Consistent marginals for the spin-1 XXZ J₁–J₂ chain with biquadratic exchange

Each site n ∈ ℤ has a spin Sₙ of length 1 (ħ = 1), and

H = Σₙ [SˣₙSˣₙ₊₁ + SʸₙSʸₙ₊₁ + 3 (SᶻₙSᶻₙ₊₁ + SᶻₙSᶻₙ₊₂) + SˣₙSˣₙ₊₂ + SʸₙSʸₙ₊₂ + (Sₙ·Sₙ₊₁)²].

Bound the ground-state energy per site, e, by requiring a cluster's density matrix to look translation invariant.

Gaps and percentages come from the printed, rounded numbers, unless stated otherwise.

On S₁S₂S₃, sharing each term equally among its copies gives

K = (1/2) [Sˣ₁Sˣ₂ + Sʸ₁Sʸ₂ + Sˣ₂Sˣ₃ + Sʸ₂Sʸ₃ + (S₁·S₂)² + (S₂·S₃)²] + (3/2) (Sᶻ₁Sᶻ₂ + Sᶻ₂Sᶻ₃) + Sˣ₁Sˣ₃ + Sʸ₁Sʸ₃ + 3 Sᶻ₁Sᶻ₃,

whose translates add up to H. The sectors of K begin at −(1 + √17)/2 ≈ −2.562 for total Sᶻ = 0 (7 states), −2.253 for ±1 (6), 1.5 for ±2 (3) and 7 for ±3 (1). So e ≥ −2.562 (bounds are verified and rounded outwards). Averaged over translations, the true state has the same reduced density matrix (marginal) on S₁S₂ and S₂S₃, and minimizing ⟨K⟩ under that condition raises the bound to −2.344. To see what matters, each row below requires one more operator to have the same mean on all its copies in the cluster. Each was picked for its gain and simplicity, from up to 13 tried at that step.

operator | copies' means in the previous optimal density matrix | e ≥ | part of the full gain so far
(Sᶻₙ)² | 0.90, 0.03, 0.90 | −2.344 | 100%

The multipliers of these conditions add terms that cancel between translates. Rounded, they give the certificate

K′ = 0.5 (Sˣ₁Sˣ₂ + Sʸ₁Sʸ₂) + 0.5 (Sˣ₂Sˣ₃ + Sʸ₂Sʸ₃) + 1.5 Sᶻ₁Sᶻ₂ + 1.5 Sᶻ₂Sᶻ₃ + Sˣ₁Sˣ₃ + Sʸ₁Sʸ₃ + 3 Sᶻ₁Sᶻ₃ + 0.5 (S₁·S₂)² + 0.5 (S₂·S₃)² + 0.25 (Sᶻ₁)² − 0.5 (Sᶻ₂)² + 0.25 (Sᶻ₃)².

On |1, 1, −1⟩, |1, 0, 0⟩, |1, −1, 1⟩, |0, 1, 0⟩, |0, 0, 1⟩, |−1, 1, 1⟩ the matrix is [[−1.5, 0, 0.5, 1, 0, 0], [0, 1.75, 0, 0.5, 1, 0], [0.5, 0, 2, 0, 0, 0.5], [1, 0.5, 0, 0.5, 0.5, 1], [0, 1, 0, 0.5, 1.75, 0], [0, 0, 0.5, 1, 0, −1.5]]. The sectors of K′ begin at −2.343 for total Sᶻ = 0, −2.344 for ±1, 1.25 for ±2 and 7 for ±3. The lowest is a root of 16λ³ − 12λ² − 84λ + 75. So e ≥ −2.344.

On S₁…S₅, equal shares give −2.032, and equal marginals on S₁…S₄ and S₂…S₅ give −1.76901.

operator | copies' means in the previous optimal density matrix | e ≥ | part of the full gain so far | lost if only this row is dropped (from unrounded values)
(Sₙ·Sₙ₊₂)² | 2.44, 3.74, 2.44 | −1.887 | 55% | 15%
SᶻₙSᶻₙ₊₁ | −0.098, −0.027, −0.027, −0.098 | −1.870 | 62% | 6%
(Sᶻₙ)² | 0.907, 0.835, 0.878, 0.835, 0.907 | −1.853 | 68% | 10%
(Sᶻₙ)²(Sᶻₙ₊₂)² | 0.809, 0.832, 0.809 | −1.839 | 73% | 3%
{Sₙ·Sₙ₊₁, Sₙ₊₁·Sₙ₊₂} (anticommutator) | −1.41, −1.53, −1.41 | −1.833 | 76% | 2%

Rounded, the multipliers of these conditions give

K″ = 0.24 (Sˣ₁Sˣ₂ + Sʸ₁Sʸ₂) + 0.26 (Sˣ₂Sˣ₃ + Sʸ₂Sʸ₃) + 0.26 (Sˣ₃Sˣ₄ + Sʸ₃Sʸ₄) + 0.24 (Sˣ₄Sˣ₅ + Sʸ₄Sʸ₅) + 0.66 Sᶻ₁Sᶻ₂ + 0.84 Sᶻ₂Sᶻ₃ + 0.84 Sᶻ₃Sᶻ₄ + 0.66 Sᶻ₄Sᶻ₅ + 0.34 (Sˣ₁Sˣ₃ + Sʸ₁Sʸ₃) + 0.32 (Sˣ₂Sˣ₄ + Sʸ₂Sʸ₄) + 0.34 (Sˣ₃Sˣ₅ + Sʸ₃Sʸ₅) + Sᶻ₁Sᶻ₃ + Sᶻ₂Sᶻ₄ + Sᶻ₃Sᶻ₅ + 0.24 (S₁·S₂)² + 0.26 (S₂·S₃)² + 0.26 (S₃·S₄)² + 0.24 (S₄·S₅)² − 0.04 (S₁·S₃)² + 0.08 (S₂·S₄)² − 0.04 (S₃·S₅)² + 0.52 (Sᶻ₁)² − 0.48 (Sᶻ₂)² − 0.08 (Sᶻ₃)² − 0.48 (Sᶻ₄)² + 0.52 (Sᶻ₅)² − 0.36 (Sᶻ₁)²(Sᶻ₃)² + 0.72 (Sᶻ₂)²(Sᶻ₄)² − 0.36 (Sᶻ₃)²(Sᶻ₅)² + 0.04 {S₁·S₂, S₂·S₃} − 0.08 {S₂·S₃, S₃·S₄} + 0.04 {S₃·S₄, S₄·S₅}.

The lowest sectors of K″ begin at −1.8441 for total Sᶻ = 0, −1.836 for ±1 and −1.805 for ±2. So e ≥ −1.845. The last row's −1.833 uses the multipliers before rounding, and the full −1.76901 uses all the conditions, in separate certificates.

Matrix-product states of bond dimension χ give e ≤ −1.572 (χ = 2), −1.680 (χ = 4), −1.687 (χ = 8) and −1.688 (χ = 16 to 32). The best product state found has −1.500, so the correlation energy is about 0.188. The table's three lower bounds impose no condition, equal means for the terms of H, and equal marginals. The gap from the third to −1.688 is given relative to the correlation energy.

cluster | states | no condition | terms of H | marginals | gap | time
S₁S₂S₃ | 27 | −2.562 | −2.562 | −2.344 | 349% | 0.5 s
S₁…S₄ | 81 | −2.743 | −2.304 | −2.304 | 328% | 0.1 s
S₁…S₅ | 243 | −2.032 | −1.873 | −1.76901 | 43% | 0.4 s

Hence −1.76901 ≤ e ≤ −1.688. The lower bound comes from the marginals on S₁…S₅, by a separate certificate that is not printed. On S₁…S₅, operators outside H close 56% of the gap left at −1.873.

uncertified mean | optimum on 3 spins | on 5 | trial state
SˣₙSˣₙ₊₁ + SʸₙSʸₙ₊₁ | −0.436 | −0.064 | 0.003
SᶻₙSᶻₙ₊₁ | −0.191 | −0.070 | −0.011
SˣₙSˣₙ₊₂ + SʸₙSʸₙ₊₂ | −0.785 | −0.547 | −0.304
SᶻₙSᶻₙ₊₂ | −0.540 | −0.740 | −0.907
(Sₙ·Sₙ₊₁)² | 1.070 | 1.272 | 1.366
(Sᶻₙ)² | 0.739 | 0.856 | 0.953

The optimum has entropy 1.33 bits on S₁S₂S₃ but 2.45 on S₁S₂, a drop that no translation-invariant state can have. On S₁…S₅ the drop is 0.22 bits.

With coefficient g on O = (Sₙ·Sₙ₊₁)², equal marginals within S₁…S₅ and freshly optimized trial states with χ ≤ 16 give:

g | e ≥ | e ≤ | product state | gap | ⟨O⟩ at the optimum | in the trial state
0.25 | −2.796 | −2.766 | −2.625 | 21% | 1.482 | 1.514
0.5 | −2.435 | −2.394 | −2.250 | 28% | 1.407 | 1.460
1 | −1.76901 | −1.688 | −1.500 | 43% | 1.272 | 1.366
1.5 | −1.153 | −1.026 | −0.750 | 46% | 1.200 | 1.287
2 | −0.566 | −0.398 | 0.000 | 42% | 1.151 | 1.224